Free energy of the spin-½ XY ferromagnet on the Lieb lattice with two types of bond at T = 4

The infinite Lieb lattice has sites A, B and C in each cell (x,y). With a bare letter meaning cell 0, the bonds of type 1 are the translates of A–B, A–B(−1,0) and A–C; those of type 2 are the translates of A–C(0,−1). Each site has Pauli matrices X, Y, Z, and H is the sum of −XᵢXⱼ − YᵢYⱼ over bonds of type 1 and −2 XᵢXⱼ − 2 YᵢYⱼ over bonds of type 2. Bound f = −T ln tr e^(−H/T) per site.

Bounds are rounded outwards (lower ones down, upper ones up). Gaps and their scale Δ come from the printed numbers, and Δ is rounded up.

Cover the lattice with copies of a tile of N sites. The product of their Gibbs states gives Nf ≤ −T ln tr e^(−H_tile/T) + ⟨cut bonds⟩ (Gibbs–Bogoliubov). For a lower bound, put bonds related by H's symmetries in one class, and divide each coupling in the tile by the share of its class that the tiles keep. H is then the mean of that tiling's symmetric images, and as f is concave in H, Nf is at least the scaled tile's free energy.

The tile 1 = C(0,−1), 2 = A, 3 = B has these levels, with Sᶻ = ΣZᵢ/2.
Sᶻ = ±1/2: on ↑↑↓, ↑↓↑, ↓↑↑, [0, −2, 0; −2, 0, −4; 0, −4, 0] gives −2√5, 0, 2√5
Sᶻ = ±3/2: 0
The trace is 2e^(1.11803) + 4 + 2e^(−1.1180) ≈ 10.772, and the cut bonds average zero, so f ≤ −3.1692. It lacks a class of bond, and so gives no lower bound.

These are the bounds from the tiles found to keep the most squared coupling, with times that leave out that search.
N | bonds kept | f ≥ | f ≤ | time
3 | 2 of 4 | – | −3.1692 | <0.01 s
6 | 5 of 8 | −3.5209 | −3.2040 | 0.02 s
9 | 8 of 12 | −3.4896 | −3.2156 | 0.06 s
12 | 12 of 16 | −3.4245 | −3.2407 | 3 s

Now order the sites by y, then x, then letter. Give each a shield, a few earlier sites, and let h be its bonds to earlier sites. By strong subadditivity, f is at least the mean over sites of ⟨h⟩ − T[S(site and shield) − S(shield)]. Each term alone is at least −T ln λmax(R), where R is e^(−h/T) traced over the site.
A has the earlier neighbours B(−1,0), C(0,−1), and R has eigenvalues 2.139, 2.693 (×2), 3.247. Its shield then grows by C(1,−1), C(−1,0), C(2,−1).
B has the earlier neighbour A, and R = 2.128. Its shield then grows by C(1,−1), C(2,−1), C(3,−1), C(−1,0).
C has the earlier neighbour A, and R = 2.128. Its shield then grows by C(−1,0), C(1,−1), B, C(−2,0).
So −(4/3) ln(3.247 × 2.128 × 2.128) gives f ≥ −3.59. The Markov entropy decomposition instead minimizes that mean over density matrices that agree wherever their images under H's symmetries overlap, with shields grown to k sites. Its gap to the best tiling's f ≤ −3.2407 is given relative to Δ = 0.560, the most that the best lower bound lets f lie below −T ln 2.
k | unknown averages | f ≥ | gap/Δ | time
1 | 8 | −3.4136 | 31% | 0.1 s
2 | 14 | −3.3569 | 21% | 0.1 s
3 | 55 | −3.3340 | 17% | 0.1 s
4 | 197 | −3.3322 | 16% | 0.3 s
5 | 778 | −3.3321 | 16% | 2 s

These are some uncertified averages in the density matrices that attain those bounds, with a dash where none of them holds the sites.
average | k = 1 | k = 2 | k = 5
⟨XX⟩ on A, B | 0.333 | 0.266 | 0.232
⟨XX⟩ on A, C | 0.245 | 0.245 | 0.240
⟨XX⟩ on A, C(0,−1) | 0.461 | 0.470 | 0.453
⟨XX⟩ on B(−1,0), C(0,−1) | 0.490 | 0.212 | 0.104
⟨XX⟩ on A, C(1,−1) | – | 0.532 | 0.024
⟨XX⟩ on C, C(−1,0) | – | 0 | 0.013
⟨XX⟩ on A, C(−1,0) | – | 0 | 0.015

For comparison, the high-temperature series −T ln 2 − (7/3)T⁻¹ + (59/18)T⁻³ is no bound. It is set beside the bounds on f here.
T | k = 4 ≥ | tiles ≤ | series
16 | −11.236 | −11.214 | −11.235
8 | −5.834 | −5.790 | −5.830
4 | −3.333 | −3.240 | −3.305
2 | −2.393 | −2.192 | −2.143
1 | −2.219 | −1.853 | 0.251